Consistent marginals for the spin-1 XYZ J₁–J₂ chain with a field along z

Each site n ∈ ℤ has a spin Sₙ of length 1 (ħ = 1), and

H = Σₙ [SˣₙSˣₙ₊₁ + 0.5 (SʸₙSʸₙ₊₁ + SᶻₙSᶻₙ₊₂) + 2 SᶻₙSᶻₙ₊₁ + 0.25 SˣₙSˣₙ₊₂ + 0.125 SʸₙSʸₙ₊₂ − 2 Sᶻₙ].

Bound the ground-state energy per site, e, by requiring a cluster's density matrix to look translation invariant.

Gaps and percentages come from the printed, rounded numbers, unless stated otherwise.

On S₁S₂S₃, sharing each term equally among its copies gives

K = (1/2) (Sˣ₁Sˣ₂ + Sˣ₂Sˣ₃ + Sᶻ₁Sᶻ₃) + (1/4) (Sʸ₁Sʸ₂ + Sʸ₂Sʸ₃ + Sˣ₁Sˣ₃) + Sᶻ₁Sᶻ₂ + Sᶻ₂Sᶻ₃ + (1/8) Sʸ₁Sʸ₃ − (2/3) (Sᶻ₁ + Sᶻ₂ + Sᶻ₃),

whose translates add up to H. The sectors of K begin at −2.342 for even parity of the number of steps down from all spins up and −1.476 for odd. So e ≥ −2.342 (bounds are verified and rounded outwards). Averaged over translations, the true state has the same reduced density matrix (marginal) on S₁S₂ and S₂S₃, and minimizing ⟨K⟩ under that condition raises the bound to −1.761. To see what matters, each row below requires one more operator to have the same mean on all its copies in the cluster. Each was picked for its gain and simplicity, from up to 13 tried at that step. Any last rows that gained almost nothing are left out.

operator | copies' means in the previous optimal density matrix | e ≥ | part of the full gain so far | lost if only this row is dropped (from unrounded values)
Sᶻₙ | 0.94, −0.87, 0.94 | −1.806 | 92% | 0.5%
(Sᶻₙ)² | 0.73, 0.85, 0.73 | −1.790 | 95% | 1%
(Sˣₙ)² | 0.687, 0.624, 0.687 | −1.788 | 95% | 0.3%
Sᶻₙ(Sᶻₙ₊₁)² | 0.175, 0.141 | −1.787 | 96% | 2%
(Sᶻₙ)²Sᶻₙ₊₁ | 0.146, 0.196 | −1.777 | 97% | 2%

The multipliers of these conditions add terms that cancel between translates. Rounded, they give the certificate

K′ = 0.5 Sˣ₁Sˣ₂ + 0.5 Sˣ₂Sˣ₃ + 0.25 Sʸ₁Sʸ₂ + 0.25 Sʸ₂Sʸ₃ + Sᶻ₁Sᶻ₂ + Sᶻ₂Sᶻ₃ + 0.25 Sˣ₁Sˣ₃ + 0.125 Sʸ₁Sʸ₃ + 0.5 Sᶻ₁Sᶻ₃ − 0.9 Sᶻ₁ − 0.2 Sᶻ₂ − 0.9 Sᶻ₃ + 0.35 (Sᶻ₁)² − 0.7 (Sᶻ₂)² + 0.35 (Sᶻ₃)² + 0.4 Sᶻ₁(Sᶻ₂)² − 0.4 Sᶻ₂(Sᶻ₃)² − 0.4 (Sᶻ₁)²Sᶻ₂ + 0.4 (Sᶻ₂)²Sᶻ₃.

The multiplier of (Sˣₙ)² rounds to zero. The sectors of K′ begin at −1.8112 for even parity and −1.735 for odd. So e ≥ −1.812. The last row's −1.777 uses the multipliers before rounding, and the full −1.761 uses all the conditions, in separate certificates.

Matrix-product states of bond dimension χ give e ≤ −1.633 (χ = 2), −1.677 (χ = 4), −1.689 (χ = 8) and −1.690 (χ = 16 to 32). The best product state found has −1.500, so the correlation energy is about 0.190. The table's three lower bounds impose no condition, equal means for the terms of H, and equal marginals. The gap from the third to −1.690 is given relative to the correlation energy.

cluster | states | no condition | terms of H | marginals | gap | time
S₁S₂S₃ | 27 | −2.342 | −1.806 | −1.761 | 37% | 0.4 s
S₁…S₄ | 81 | −1.975 | −1.734 | −1.722 | 17% | 0.08 s
S₁…S₅ | 243 | −2.073 | −1.726 | −1.722 | 17% | 2 s

Hence −1.722 ≤ e ≤ −1.690. The lower bound comes from the marginals on S₁…S₅, by a separate certificate that is not printed. On S₁…S₅, operators outside H close 11% of the gap left at −1.726.

uncertified mean (a selection) | optimum on 3 spins | on 5 | trial state
SˣₙSˣₙ₊₁ | −0.311 | −0.313 | −0.264
SʸₙSʸₙ₊₁ | −0.267 | −0.258 | −0.217
SᶻₙSᶻₙ₊₁ | −0.350 | −0.506 | −0.544
SˣₙSˣₙ₊₂ | 0.068 | 0.127 | 0.074
SʸₙSʸₙ₊₂ | 0.034 | 0.071 | 0.034
SᶻₙSᶻₙ₊₂ | −0.155 | 0.180 | 0.235
Sᶻₙ | 0.280 | 0.199 | 0.185
(Sᶻₙ)² | 0.853 | 0.855 | 0.881

The optimum has entropy 1.10 bits on S₁S₂S₃ but 1.79 on S₁S₂, a drop that no translation-invariant state can have. On S₁…S₅ the drop is 1.4 bits.

With coefficient g on O = Sᶻₙ, equal marginals within S₁…S₄ and freshly optimized trial states with χ ≤ 16 give:

g | e ≥ | e ≤ | product state | gap | ⟨O⟩ at the optimum | in the trial state
−0.5 | −1.650 | −1.636 | −1.500 | 10% | 0.0001 | 0.0002
−1 | −1.650 | −1.636 | −1.500 | 10% | 0.0003 | 0.0004
−2 | −1.722 | −1.690 | −1.500 | 17% | 0.195 | 0.184
−3 | −1.981 | −1.963 | −1.833 | 14% | 0.318 | 0.333
−4 | −2.313 | −2.297 | −2.167 | 12% | 0.347 | 0.335